Choosing moments to bound the energy of a ring of 12 sites in the extended Hubbard model

The 12 sites have one orbital each, and the 12 bonds are 1–2–…–12 and 1–12. The Hamiltonian is H = −t Σ hᵢⱼ + U Σ nᵢ↑nᵢ↓ + V Σ (nᵢ − 1)(nⱼ − 1), where hᵢⱼ = Σσ (c†ᵢσ cⱼσ + h.c.) hops along a bond. Here t = 1, U = 4 and V = 1 on the bonds, so energies are in units of t.

E₀ is the lowest energy of this finite lattice model with 12 electrons. Which of 10 families of constraints raise a lower bound on it most cheaply?

Bounds are rounded outwards (lower ones down, upper ones up), and in the table of candidates, shares between 1.5% and 2% are rounded down. Unless stated otherwise, gaps and percentages come from the printed numbers.

The one-electron levels are ±2, ±1.732 (twice), ±1 (twice) and 0 (twice), so 12 free electrons leave an open shell, with two in the two orbitals at 0, at a total of −14.93. With the interaction, the best determinant found, which breaks spin symmetry with |n↑ − n↓| up to 0.66, gives E₀ ≤ −6.982, and a Lanczos vector of spin 0 over 853,776 determinants gives E₀ ≤ −8.121. Their difference, 1.139, serves as the correlation energy.

A ground state makes the matrix ⟨A†B⟩ positive semidefinite for A, B in any list of operators, and has ⟨A†(Σnᵢ − 12)⟩ = 0, so the least ⟨H⟩ under these conditions is a lower bound. The first list has 1, cᵢσ, nᵢ, nᵢ↑nᵢ↓, cᵢ↑cᵢ↓, the spins Sᵢ and their adjoints. Averaging over spin rotations, particle–hole conjugation and the 24 permutations of the sites that preserve H leaves 28 unknown moments, and the bound is −14.929, which up to rounding is no better than dropping the interaction. No state has the optimal moments found. They make site 1 empty, single and double with probabilities p₀ = 0.000, p₁ = 1.000 and p₂ = 0.000, for which Cauchy–Schwarz limits √(⟨h₁₂⟩² + ⟨h₁,₁₂⟩²) to √(8p₁)(√p₀ + √p₂) = 0.00, yet they have √(1.244² + 1.244²) = 1.76.

At site 1 the equations of motion are
  [c₁↑, H] = −c₂↑ − c₁₂↑ + 4n₁↓c₁↑ + φc₁↑,
  [n₁↓c₁↑, H] = 4n₁↓c₁↑ + φn₁↓c₁↑ − (n₁↓c₂↑ − S⁻₁c₂↓ + c†₂↓c₁↑c₁↓) − (n₁↓c₁₂↑ − S⁻₁c₁₂↓ + c†₁₂↓c₁↑c₁↓),
where φ = (n₂ − 1) + (n₁₂ − 1) is the potential of the other sites.
They suggest some of these 10 candidates, each taken together with adjoints, spin-rotated images and i ↔ j:
- Hubbard operators: nᵢ↓cᵢ↑ on the 12 sites
- bond hops: c†ᵢσ cⱼσ′ on the 12 bonds
- bond pairs: cᵢσ cⱼσ′ on the 12 bonds
- spin-dressed electrons: Sᶻᵢcⱼ↑ + S⁻ᵢcⱼ↓ on the 12 bonds
- pair-dressed holes: c†ⱼ↓cᵢ↑cᵢ↓ on the 12 bonds
- exchange operators: Sᵢ·Sⱼ on the 12 bonds
- spin twists: Sᵢ×Sⱼ on the 12 bonds
- distant charge dressings: nᵢcₖ↑ on the 12 pairs i, k two bonds apart
- distant pairs: cᵢσ cₖσ′ on the 12 pairs i, k two bonds apart
- three-site density matrices: ρ ⪰ 0 on the 12 connected triples

Each round tries every candidate left. The table gives the share of the remaining gap that it closes, and in brackets the moments that it adds. Of those that close at least 2% and a third of the round's largest share, the best per added moment is kept. A row ends when its family is kept. We stop after six rounds. Figures for sets whose bounds aren't printed use unrounded values.

candidate | round 1 | round 2 | round 3 | round 4 | round 5 | round 6
Hubbard operators | 61% (6)
bond hops | 84% (28) | 59% (28) | 23% (24) | 9% (24)
bond pairs | 34% (12) | 0% (12) | 0.5% (10) | 0% (10) | 0% (10) | 0% (10)
spin-dressed electrons | 0% (14) | 16% (18) | 42% (15)
pair-dressed holes | 32% (13) | 1.5% (18) | 10% (15) | 6% (24) | 5% (24) | 2% (24)
exchange operators | 0% (11) | 0% (11) | 0% (9) | 0% (9) | 0% (14) | 0% (14)
spin twists | 0% (6) | 0% (6) | 0.1% (5) | 0% (5) | 9% (10)
distant charge dressings | 0% (14) | 41% (19) | 8% (18) | 4% (27) | 17% (27) | 16% (27)
distant pairs | 0% (19) | 0% (18) | 0% (17) | 0% (17) | 0% (15) | 0% (15)
three-site density matrices | 70% (24) | 57% (22)

round | added | moments | largest block | seconds for the kept set | E₀ ≥ | gap/correlation energy
1 | Hubbard operators | 34 | 6 | 0.04 | −10.807 | 236%
2 | three-site density matrices | 56 | 8 | 0.06 | −9.269 | 101%
3 | spin-dressed electrons | 71 | 12 | 0.07 | −8.782 | 58%
4 | bond hops | 95 | 12 | 0.09 | −8.723 | 53%
5 | spin twists | 105 | 12 | 0.07 | −8.671 | 48%
6 | distant charge dressings | 132 | 18 | 0.07 | −8.584 | 41%

The distant charge dressings work together with the Hubbard operators: they raise the bound by under 0.001 in round 1, but by 1.100 in round 2. Once the three-site density matrices are in, the gain from bond hops falls from 1.584 to 0.267. Leaving one family out of the final set multiplies its gap by 1.31 (Hubbard operators), 1.23 (three-site density matrices), 1.33 (spin-dressed electrons), 1.37 (bond hops), 1.08 (spin twists) and 1.19 (distant charge dressings).

Here are some uncertified moments of the optima found, beside the symmetry-averaged trial state's. Spin correlations are left out where the energy needn't fix them yet.

moment | round 1 | round 2 | round 6 | trial state
⟨n₁↑n₁↓⟩ | 0.138 | 0.138 | 0.124 | 0.124
⟨h₁₂⟩ | 1.176 | 1.145 | 1.086 | 1.058
⟨S₁·S₂⟩ | – | −0.322 | −0.308 | −0.300

The mean occupations per one-electron orbital, each rounded on its own, are:

level | round 1 | round 2 | round 6 | trial state
−2.000 | 1.970 | 1.902 | 1.883 | 1.893
−1.732 | 1.961 | 1.912 | 1.881 | 1.872
−1.000 | 1.894 | 1.951 | 1.850 | 1.768
0.000 | 1.000 | 1.000 | 1.000 | 1.000
1.000 | 0.106 | 0.049 | 0.150 | 0.232
1.732 | 0.039 | 0.088 | 0.119 | 0.128
2.000 | 0.030 | 0.098 | 0.117 | 0.107

With the multipliers checked in interval arithmetic, the families kept give −8.584 ≤ E₀ ≤ −8.121. For other values of V, here is the bracket with the first list and Hubbard operators, and the share of it that one more family closes.

V | 0 | 0.5 | 2 | 4
E₀ ≤ | −6.920 | −7.476 | −9.842 | −26.952
E₀ ≥ | −8.129 | −9.322 | −14.929 | −32.130
bond hops | 0% | 37% | 76% | 87%
bond pairs | 0% | 0% | 0% | 0%
spin-dressed electrons | 51% | 29% | 0% | 3%
pair-dressed holes | 6% | 4% | 0% | 3%
exchange operators | 0% | 0% | 0% | 0%
spin twists | 0% | 0% | 0% | 0%
distant charge dressings | 4% | 27% | 57% | 78%
distant pairs | 0% | 0% | 0% | 0%
three-site density matrices | 20% | 45% | 54% | 87%